Weighted clusters for the spin-1/2 Heisenberg model on the hexagonal pyrochlore lattice, J = (1, 1)

Spins 1/2 sit on the infinite hexagonal pyrochlore lattice (corner-sharing tetrahedra on the sites of hexagonal diamond). Its 3D cell has eight sites (A1 to A6, B1, B2), and A2(1,1,0) is A2 shifted by (1,1,0) cells. Each cell's 24 bonds form two symmetry classes:
class 1, J₁ = 1: A1–A2, A1–A2(1,1,0), A1–A3, A1–A3(1,0,0), A2–A3, A2–A3(0,−1,0), A4–A5, A4–A5(0,1,0), A4–A6, A4–A6(1,1,0), A5–A6, A5–A6(1,0,0) (making sheets)
class 2, J₂ = 1: A1–B1(1,0,0), A1–B2, A2–B1(0,−1,0), A2–B2, A3–B1, A3–B2, A4–B1, A4–B2(0,1,1), A5–B1, A5–B2(0,0,1), A6–B1, A6–B2(−1,0,1) (making a connected net)
H = Σ J Sᵢ·Sⱼ counts each bond once, with ħ = 1. Bound the ground-state energy per site, e.

Bounds are rounded outwards (lower ones down, upper ones up), and a tiny safety margin can shift even round values. Gaps and percentages come from the printed numbers.

Let c₁, c₂ be the means of ⟨S·S⟩ over each class. Then e = 1.5 c₁ + 1.5 c₂. Adding angular momenta shows c₁ + 2c₂ ≥ −3/4 on a triangle (A1, A2, B2) and 3c₁ ≥ −3/4 on a triangle (A1, A2, A3). Multiplying by 0.75 and 0.25 and summing gives e ≥ −0.7500.

Any state bounds e from above. These repeat a unit along the given cell vectors, perhaps with commuting or disjoint gates on top, so that interval arithmetic can evaluate them on the infinite lattice.
optimized unit | repeated by | e ≤
eight unentangled spins | (1,0,0) (0,1,0) (0,0,1) | −0.25 + 10⁻⁶
eight spins with 24 commuting gates exp(−iθSᶻSᶻ), one a bond, in local axes | (1,0,0) (0,1,0) (0,0,1) | −0.4331
one 16-site cluster | (1,2,0) (1,0,0) (0,0,1) | −0.4101
one 16-site and one 8-site cluster joined by five 4-site gates | (1,2,0) (1,1,−1) (1,−1,0) | −0.4636

For Anderson's cluster bound, spread one cell's total couplings, 12 for c₁ and 12 for c₂, over the matching terms in a cluster, to make an operator W. Averaged over its symmetry copies, ⟨W⟩ = 8e in the ground state, so e ≥ λ/8 for its lowest eigenvalue λ. The weights can be tuned, and other terms added with weights that cancel over equivalent places, since neither changes that average. These are six of 50 clusters tried with tuned weights, each the best trade-off of bound and simplicity in its size range, except V, picked as a weaker contrast:
I, a tetrahedron with one of its twelve neighbours: A1, A2, A3, B2, B1(0,−1,0)
II, a tetrahedron with four of its twelve neighbours: A1, A2, A3, B2, B1(0,−1,0), A3(0,−1,0), A1(−1,−1,0), A4(0,−1,−1)
III, B1 with its six neighbours and three further sites: B1, A1(−1,0,0), A3, A2(0,1,0), A6, A4, A5, B2(−1,0,0), A2(−1,0,0), A3(−1,0,0)
IV, B1 with its six neighbours and six further sites: B1, A1(−1,0,0), A3, A2(0,1,0), A6, A4, A5, B2(−1,0,0), A2(−1,0,0), A3(−1,0,0), B2(−1,0,1), A5(−1,0,0), A4(−1,−1,0)
V, B1 with its six neighbours and six further sites: B1, A3, A4, A5, A6, A1(−1,0,0), A2(0,1,0), B2, B2(−1,0,0), B2(0,1,0), B2(0,0,1), B2(−1,0,1), B2(0,1,1)
VI, A1 with its six neighbours and eight further sites: A1, B2, B1(1,0,0), A6(1,0,0), A6(1,0,−1), B2(0,0,1), B1(1,0,−1), A2, A3, A3(1,0,0), A2(1,1,0), A4(1,0,0), A5(1,0,0), A5(0,0,−1), A4(0,−1,−1)

The table has certified lower bounds on e, with the number of free weights in brackets. The gap is from a row's best bound to the best trial state's energy, relative to that energy's magnitude, 0.4636.
cluster | sites | bonds by class | equal weights | tuned weights | added pair terms | added four-site terms | gap | seconds
I | 5 | 3+4 | −0.7501 | −0.7061 (3) | none free | −0.7061 (4) | 52% | <0.1
II | 8 | 6+7 | −0.7213 | −0.5784 (7) | −0.5784 (8) | −0.5783 (33) | 25% | 0.3
III | 10 | 9+9 | −0.6444 | −0.5625 (10) | −0.5624 (14) | −0.5619 (81) | 21% | 2
IV | 13 | 12+12 | −0.6160 | −0.5564 (6) | −0.5562 (12) | not run | 20% | 2
V | 13 | 6+12 | −0.8051 | −0.6251 (1) | none free | none free | 35% | 1
VI | 15 | 12+14 | −0.6789 | −0.5586 (7) | −0.5585 (16) | not run | 20% | 28
On IV, tuned weights close 39% of the gap from −0.6160 and added pair terms 0.13%. The 10 sites of III beat the 13 of V by 0.0632.

Number the sites of IV from 1 to 13. Each row's terms share its weight evenly.
for | terms | equal weight | mean in a ground state of that W | tuned weight
c₁ | 2–3, 2–4, 5–6, 5–7 | 4 | 0.000 | 5.458
c₁ | 2–9, 2–10, 5–12, 5–13 | 4 | −0.134 | 4.574
c₁ | 3–4, 6–7 | 2 | −0.750 | 1.23
c₁ | 9–10, 12–13 | 2 | −0.405 | 0.738
c₂ | 1–2, 1–5 | 2 | −0.384 | 3.908
c₂ | 1–3, 1–4, 1–6, 1–7 | 4 | 0.000 | 4.328
c₂ | 2–8, 5–11 | 2 | −0.313 | 2.287
c₂ | 8–9, 8–10, 11–12, 11–13 | 4 | −0.173 | 1.477
Equal weights let c₁ be −0.750 on 3–4 but 0.000 on the equivalent 2–3. Tuning gives these two terms the weights 0.62 and 1.4, and both means become −0.187 in a mixture of the tuned W's lowest states. For total Sᶻ = 1/2, 3/2, 5/2, 7/2, 9/2, W's lowest levels are −4.4510, −4.4509, −4.4509, −4.4509, −3.5892, and no other sector goes below the least of them. With these rounded weights, interval Cholesky factorization proves W ≥ −4.4510, so e ≥ −0.5564.

The best lower bound is the table's entry for IV with added pair terms, whose certificate isn't printed. So −0.5562 ≤ e ≤ −0.4636, which is 0.2136 to 0.3062 below the unentangled state's −0.25.
uncertified mean | optimum of cluster IV | best trial state | difference × coefficient in e
c₁ | −0.1867 | −0.1548 | 0.0479
c₂ | −0.1841 | −0.1543 | 0.0447
The last column adds up to 0.0926, which is cluster IV's gap.

Retuning cluster IV, without added terms, at other values of J₂ gives these bounds, beside its uncertified means:
J₂ | e ≥ | c₁ | c₂
0.25 | −0.3945 | −0.24 | −0.07
0.5 | −0.4315 | −0.23 | −0.12
0.75 | −0.4880 | −0.19 | −0.18
1.25 | −0.6259 | −0.18 | −0.19
1.5 | −0.6960 | −0.18 | −0.19
2 | −0.8376 | −0.18 | −0.19
Used as a trial state at another J₂, the original ground state has energy e + (1.5 c₂)(J₂ − 1), which can't be below that row's bound. Since e ≤ −0.4636, J₂ = 2 gives c₂ ≥ (−0.8376 + 0.4636)/1.5 ≥ −0.250 and J₂ = 0.25 gives c₂ ≤ (−0.3945 + 0.4636)/(−1.125) ≤ −0.061.